Weighted cluster bounds for the two-orbital Kanamori model on the square lattice at n = 2

Spin-½ electrons move on an infinite two-dimensional lattice. Each site i also has a second orbital, labelled i′. The bond vectors, in the lattice basis, are (1,0), (0,1). Each site has four bonds.

  H = Σ_bonds [−t T_ij − t′ T_i′j′] + Σ_sites [(U/2) q_i² + (U₂/2) q_i′² + U′ q_i q_i′ − J_H(2 S_i·S_i′ + (1/2) q_i q_i′ − P_ii′)],

with T_ij = Σ_σ (c†_iσ c_jσ + h.c.), q_i = n_i − 1, S_i the spin at i and P_ij = c†_i↑ c†_i↓ c_j↓ c_j↑ + h.c. Here t = 1, t′ = 0.2, U = 8, U₂ = 8, U′ = 4 and J_H = 2. There are n = 2 electrons per site, and e is the ground-state energy per site. How well do clusters of 2 to 4 sites bound e from below?

Bounds are rounded outwards (lower ones down, upper ones up), and levels are rounded down unless marked “about”. Unless stated otherwise, gaps and percentages come from the printed numbers.

Single bonds. Sharing each site's terms equally among its bonds writes H as a sum of two-site operators h.
  2 per cell: h = −T_12 − 0.2 T_1′2′ + (q_1² + q_1′² + q_2² + q_2′²) + 0.75(q_1 q_1′ + q_2 q_2′) − (S_1·S_1′ + S_2·S_2′) + 0.5(P_11′ + P_22′). With N = 0 to 8 electrons the lowest levels are 5.5, 2.75, 0.7415, −0.5552, −1.5300, −0.5552, 0.7415, 2.75 and 5.5.
The minima add, so e ≥ 2 × (−1.53) = −3.0600.

Upper bounds come from trial states. Uncorrelated sites, filled at random so as to minimize just the on-site terms, have energy −1. A Hartree–Fock state in a doubled cell (local spins up to 0.50 per orbital, hardly any net spin) gives e ≤ −1.3953. Separate strips holding 4/5 of the bonds, in matrix-product states of bond dimension 50, give e ≤ −1.3127. A gap is the distance from a lower bound to −1.3953, relative to the energy −1 + 1.3953 = 0.3953 gained over the uncorrelated sites.

Anderson's clusters. Averaging a ground state over the lattice's symmetries keeps its energy and gives equivalent terms equal means. So if a cluster operator h has the same total coefficient, for each type of term, as one cell of H, then e = ⟨h⟩, which is at least the lowest level λ of h over all sectors of particle number and Sᶻ. Particle–hole symmetry makes a chemical potential unnecessary. A cluster's means refer to the lowest state of h, or to a mixture if there are several. The table gives the lower bound on e when each total is shared equally, and when the shares are optimized. Sites are named by position, so 10 is the site at (1,0).
row | sites | shape | bonds | largest sector | equal weights | optimized | gap | seconds
(a) | 00 01 10 | path | 2 | 400 | −2.3386 | −2.1023 | 179% | 0.3
(b) | 00 01 10 11 | 4-ring | 4 | 4900 | −1.8762 | −1.8762 | 122% | 1
(c) | 00 01 02 11 | star | 3 | 4900 | −2.1102 | −1.7576 | 92% | 12
At equal size, optimized (c) beats (b) despite having fewer bonds.

Number the sites as listed, from 1. Row (a) has bonds 12 13. In its certificate, h is the sum over rows of the coefficient times the average of the operators.
operators | equal share | mean at equal shares (uncertified) | optimized coefficient, rounded
q_i², total 4:
  q_1² | 1/3 | 0.24 | 3.85
  q_2², q_3² | 2/3 | 0.14 | 0.15
q_i′², total 4:
  q_1′² | 1/3 | 0.02 | 3.75
  q_2′², q_3′² | 2/3 | 0.01 | 0.25
q_i q_i′, total 3:
  q_1 q_1′ | 1/3 | −0.003 | 2.63
  q_2 q_2′, q_3 q_3′ | 2/3 | −0.001 | 0.37
S_i·S_i′, total −4:
  S_1·S_1′ | 1/3 | 0.17 | −3.57
  S_2·S_2′, S_3·S_3′ | 2/3 | 0.20 | −0.43
P_ii′, total 2:
  P_11′ | 1/3 | −0.002 | 1.77
  P_22′, P_33′ | 2/3 | −0.001 | 0.23
The terms that leave no choice add −2(T_12 + T_13)/2 − 0.4(T_1′2′ + T_1′3′)/2.
With 0, 1, 2, … electrons the lowest levels are about 11.00, 4.21, −0.55, −1.50, −1.80, −2.00, −2.102, −2.00, −1.80, −1.50, −0.55, 4.21, 11.00. The proved minimum gives e ≥ −2.1023. Equal weights let ⟨q_1²⟩ exceed ⟨q_2²⟩ by 0.10, and the optimum brings both to about 0.16.

Reweighting (a) gains 0.2363, or 25% of its gap at equal weights. By the unrounded bounds of separate runs, reweighting only q_i² with q_i′² gives 81% of that gain, only S_i·S_i′ gives 22%, only q_i q_i′ gives 1% and only P_ii′ gives under 1%. Reweighting all but q_i² with q_i′² gives 22%, all but S_i·S_i′ gives 88%, all but q_i q_i′ gives 98% and all but P_ii′ gives 99%.

The gap 0.7070 of (a) splits among the terms of H by the difference of their uncertified means:
term | coefficient per site | mean in the bound | in the best trial state | part of the gap
T_ij | −2 | 0.9651 | 0.3606 | 1.209
T_i′j′ | −0.4 | 0.2514 | 0.0808 | 0.068
q_i² | 4 | 0.1642 | 0.0679 | −0.385
q_i′² | 4 | 0.0123 | 0.0033 | −0.036
q_i q_i′ | 3 | −0.0019 | 0.0000 | 0.006
S_i·S_i′ | −4 | 0.1924 | 0.2316 | −0.157
P_ii′ | 2 | −0.0012 | 0.0000 | 0.002

Result: −1.7576 ≤ e ≤ −1.3953, a gap of 92%. The lower bound comes from row (c), by a separate certificate that is not shown.